Five protons and six neutrons in the 0h11/2 shell with pairing and a quadrupole force: bounds on the lowest I = 1/2, T = 1/2 level

Five protons and six neutrons occupy one j = 11/2 orbit, a finite basis of 24 states. In MeV,
H = −5 n₀ − 0.92 n₁ − 0.76 n₂ − 0.53 n₃ − 0.27 n₄ + 0.01 n₅ + 0.26 n₆ + 0.44 n₇ + 0.51 n₈ + 0.4 n₉ + 0.05 n₁₀ − 0.6 n₁₁,
where n_J counts the pairs of angular momentum J = 0, …, 11 (isospin 1 for even J, 0 for odd). The pair energies are those of a quadrupole–quadrupole attraction, rounded, with a further 4 MeV of attraction for J = 0. Bound E, the lowest of the 164 levels with total spin I = 1/2 and isospin T = 1/2.

Bounds are rounded outwards (lower ones down, upper ones up), and the certificate's collected terms down. Gaps and percentages come from the printed numbers.

⟨H⟩ depends only on the mean n_J ≥ 0, so minimizing it under any conditions that every state obeys bounds E from below. There are 11·10/2 = 55 pairs, so E ≥ 55·(−5) = −275. Written as a sum over pairs, T² fixes Y = n₀ + n₂ + n₄ + n₆ + n₈ + n₁₀ at T(T + 1)/2 + 3·11·9/8 = 75/2. Likewise I² fixes X = 2 n₁ + 6 n₂ + 12 n₃ + 20 n₄ + 30 n₅ + 42 n₆ + 56 n₇ + 72 n₈ + 90 n₉ + 110 n₁₀ + 132 n₁₁ at I(I + 1) + 11·9·j(j + 1) = 3/4 + 14157/4 = 3540. These sum rules give −141.54, at n₀ = 579/22, n₁₀ = 123/11 and n₁₁ = 35/2.

The square of the rank-k multipole operator (k = 2, …, 11) can't be negative. Recoupled into pairs, it is G_k = 11 + 2 Σ R_k(J) n_J ≥ 0, with R_k(J) = −12(−1)^J{11/2 11/2 J; 11/2 11/2 k} (a 6j symbol). The isovector one (k ≥ 1) is G′_k = 33 + 2 (Σ_(J even) − 3 Σ_(J odd)) R_k(J) n_J ≥ 0. The SO(5) quasi-spin Casimir gives n₀ = [(11 − v)(19 − v)/4 + t(t + 1) − 3/4]/12 at seniority v and reduced isospin t. State counting allows (v, t) = (3, 1/2), (5, 5/2), (5, 3/2), (5, 1/2) and (7, 5/2), with n₀ = 8/3, 29/12, 2, 7/4 and 5/3, and five more, down to 0, so n₀ ≤ 8/3.

Of these 22 inequalities the minimum violates twelve. Each step imposes the violated one that raises the bound most. Only the closest runners-up are named, and bounds come from the unrounded minima.
1. Imposing n₀ ≤ 8/3 gives E ≥ −42.36, at n₀ = 8/3, n₂ ≈ 25.02, n₁₀ ≈ 9.82 and n₁₁ = 35/2. In its place, G₅ (which was −46) would give −71.76, G₉ (which was −42) would give −80.23 and G₇ (which was −43) would give −80.66.
2. G₁₁ = 11 − (1352078 n₀ − 1144066 n₁ + 817190 n₂ − 490314 n₃ + 245157 n₄ − 100947 n₅ + 33649 n₆ − 8855 n₇ + 1771 n₈ − 253 n₉ + 23 n₁₀ − n₁₁)/676039 is −24.6 there. Imposing G₁₁ ≥ 0 gives E ≥ −37.05, at n₀ = 8/3, n₁ ≈ 7.67, n₂ ≈ 15.43, n₁₀ ≈ 19.41 and n₁₁ ≈ 9.83. In its place, G′₁ (which was −96) would give −37.77, G₃ (which was −17) would give −37.78 and G′₃ (which was −45) would give −38.12.
3. G′₁₁ = 33 − (1352078 n₀ + 3432198 n₁ + 817190 n₂ + 1470942 n₃ + 245157 n₄ + 302841 n₅ + 33649 n₆ + 26565 n₇ + 1771 n₈ + 759 n₉ + 23 n₁₀ + 3 n₁₁)/676039 is −29.9 there. Imposing G′₁₁ ≥ 0 gives E ≥ −32.21, at n₀ = 8/3, n₁ ≈ 3.25, n₂ ≈ 3.02, n₄ ≈ 20.72, n₁₀ ≈ 11.09 and n₁₁ ≈ 14.25. In its place, G₃ (which was −33) would give −32.87.
4. G′₂ = 33 + (10010 n₀ − 27510 n₁ + 7562 n₂ − 15990 n₃ + 2690 n₄ + 210 n₅ − 2590 n₆ + 13314 n₇ − 5110 n₈ + 12090 n₉ − 550 n₁₀ − 18150 n₁₁)/5005 is −16.7 there. Imposing G′₂ ≥ 0 gives E ≥ −29.24, at n₀ = 8/3, n₁ ≈ 3.25, n₂ ≈ 3.63, n₄ ≈ 18.71, n₉ ≈ 2.82, n₁₀ ≈ 12.50 and n₁₁ ≈ 11.43. In its place, G′₁ (which was −49) would give −30.22.
5. G′₁ = 33 − (286 n₀ − 834 n₁ + 262 n₂ − 714 n₃ + 206 n₄ − 498 n₅ + 118 n₆ − 186 n₇ − 2 n₈ + 222 n₉ − 154 n₁₀ + 726 n₁₁)/143 is −35.9 there. Imposing G′₁ ≥ 0 gives E ≥ −28.66, at n₀ = 8/3, n₁ ≈ 1.28, n₂ ≈ 5.26, n₃ ≈ 4.56, n₄ ≈ 13.25, n₇ ≈ 1.95, n₁₀ ≈ 16.32 and n₁₁ ≈ 9.71. In its place, G′₄ (which was −15) would give −28.82.
6. G₄ = 11 + (6006 n₀ + 4326 n₁ + 1614 n₂ − 1058 n₃ − 2593 n₄ − 2345 n₅ − 525 n₆ + 1659 n₇ + 2373 n₈ + 333 n₉ − 2871 n₁₀ + 1089 n₁₁)/3003 is −3.0 there. Imposing G₄ ≥ 0 gives E ≥ −27.76, at n₀ = 8/3, n₁ ≈ 1.418, n₂ ≈ 5.515, n₃ ≈ 4.233, n₄ ≈ 12.398, n₇ ≈ 2.231, n₈ ≈ 1.324, n₁₀ ≈ 15.596 and n₁₁ ≈ 9.617. In its place, G₃ (which was −4.8) would give −27.94.
7. G₃ = 11 − (6006 n₀ + 4998 n₁ + 3198 n₂ + 1006 n₃ − 1058 n₄ − 2450 n₅ − 2730 n₆ − 1722 n₇ + 294 n₈ + 2358 n₉ + 2574 n₁₀ − 2178 n₁₁)/3003 is −4.86 there. Imposing G₃ ≥ 0 gives E ≥ −26.50, at n₀ = 8/3, n₁ ≈ 2.62, n₂ ≈ 6.07, n₄ ≈ 9.02, n₅ ≈ 4.87, n₆ ≈ 4.36, n₇ ≈ 0.332, n₁₀ ≈ 15.38 and n₁₁ ≈ 9.68. In its place, G′₃ (which was −0.76) would give −27.70.
8. G′₃ = 33 − (6006 n₀ − 14994 n₁ + 3198 n₂ − 3018 n₃ − 1058 n₄ + 7350 n₅ − 2730 n₆ + 5166 n₇ + 294 n₈ − 7074 n₉ + 2574 n₁₀ + 6534 n₁₁)/3003 is −5.3 there. Imposing G′₃ ≥ 0 gives E ≥ −26.22, at n₀ = 8/3, n₁ ≈ 3.06, n₂ ≈ 4.88, n₄ ≈ 10.90, n₅ ≈ 3.59, n₆ ≈ 3.69, n₇ ≈ 1.28, n₁₀ ≈ 15.36 and n₁₁ ≈ 9.56. In its place, G₅ (which was −2.0) would give −26.29.
9. G₅ = 11 − (14586 n₀ + 8466 n₁ − 102 n₂ − 5950 n₃ − 5695 n₄ − 307 n₅ + 4953 n₆ + 4269 n₇ − 2445 n₈ − 5625 n₉ + 4851 n₁₀ − 1089 n₁₁)/7293 is −1.20 there. Imposing G₅ ≥ 0 gives E ≥ −26.11, at n₀ = 8/3, n₁ ≈ 2.34, n₂ ≈ 5.08, n₃ ≈ 1.50, n₄ ≈ 10.39, n₅ ≈ 2.50, n₆ ≈ 4.07, n₇ ≈ 1.62, n₁₀ ≈ 15.30 and n₁₁ ≈ 9.54. In its place, G′₄ (which was −1.1) would give −26.16.
Now all 22 hold, and G₁₁ and G′₁₁ are no longer tight. For a certificate, subtract the conditions with rounded multipliers, collect terms, and give all 55 pairs the lowest coefficient:
H ≥ H − 3.959 (8/3 − n₀) − 0.1198 G′₂ − 0.1614 G′₁ − 0.2906 G₄ − 0.494 G₃ − 0.03933 G′₃ − 0.09228 G₅ − 0.6185 (Y − 75/2) − 0.008851 (X − 3540)
≥ 23.7457 − 0.9063 n₀ − 0.9063 n₁ − 0.9065 n₂ − 0.9063 n₃ − 0.9065 n₄ − 0.9064 n₅ − 0.9065 n₆ − 0.9065 n₇ − 0.8341 n₈ − 0.2436 n₉ − 0.9065 n₁₀ − 0.9064 n₁₁
≥ 23.7457 − 55·0.9065 ≥ −26.12. The unrounded certificate, which isn't printed, proves the stronger −26.11.
Leaving out one group at a time, the linear program falls to −32.38 without seniority, to −31.37 without the G′_k, to −28.74 without the odd-rank G_k and to −27.28 without the even-rank G_k.

Trial states in this sector bound E from above. One of greatest G₂, with n_J ≈ 1.14, 1.16, 4.84, 2.46, 7.23, 2.26, 6.42, 1.93, 6.10, 2.94, 11.77, 6.75, gives E ≤ −10.34. The best I = 1/2, T = 1/2 vector in 32,583 determinants (22 s), with n_J ≈ 2.09, 0.98, 3.79, 1.95, 6.49, 2.35, 6.66, 2.62, 7.83, 3.22, 10.63, 6.38, gives E ≤ −12.14. The best vector's excess of 13.98 MeV over −26.12 comes from the certificate's terms (multiplier times value in the unrounded state), led by 0.2906·9.49 for G₄ (20%), 3.959·0.573 for (8/3 − n₀) (16%), 0.494·4.46 for G₃ (16%), 0.6629·3.22 for n₉ (15%) and 0.1198·13.8 for G′₂ (12%).

For O of the form a†a†a† (T1) or a†a†a (T2), the three-body terms of O†O + OO† ≥ 0 cancel, which leaves 61 matrix conditions on the n_J, of size ≤ 12. Step 9 violates 36, above all T2 at rank 7/2 and isospin 1/2. That one implies 5 n₀ + 3 n₁ + 11 n₂ + 14 n₃ + 10 n₄ + n₅ + 7 n₆ − 5 n₇ + 22 n₈ + 87 n₉ − 25 n₁₀ − 22 n₁₁ ≥ 0, where step 9 has −368, and this cut alone gives −23.23. With all 61, a minimum (uncertified) has n_J ≈ 2.67, 1.29, 4.30, 2.26, 7.55, 2.26, 5.84, 1.55, 4.82, 2.53, 12.32, 7.60.
conditions | E ≥ | gap | time
sum rules | −141.54 | 1090% | <1 ms
linear program | −26.11 | 118% | 5 ms
+ T1 | −20.29 | 69% | 30 ms
+ T2 | −19.28 | 60% | 90 ms
Gaps to the upper bound are shares of the 11.87 MeV of binding below −0.27, the mean energy of all T = 1/2 states. So −19.28 ≤ E ≤ −12.14 MeV, with the lower bound from the T2 row, whose own certificate isn't printed.

For 11 nucleons and I = 1/2, each isospin has its own value of Y, and so its own two lower bounds and upper bound:
T | levels | linear program | + T1, T2 | E ≤
1/2 | 164 | −26.11 | −19.28 | −12.14
3/2 | 151 | −24.14 | −17.36 | −10.97
5/2 | 61 | −20.67 | −14.03 | −8.02
7/2 | 12 | −15.56 | −9.33 | −3.67
9/2 | 1 | −7.11 | −2.94 | 1.37
The best trial state has T = 1/2, but these figures don't exclude T = 3/2 or 5/2 as the lowest.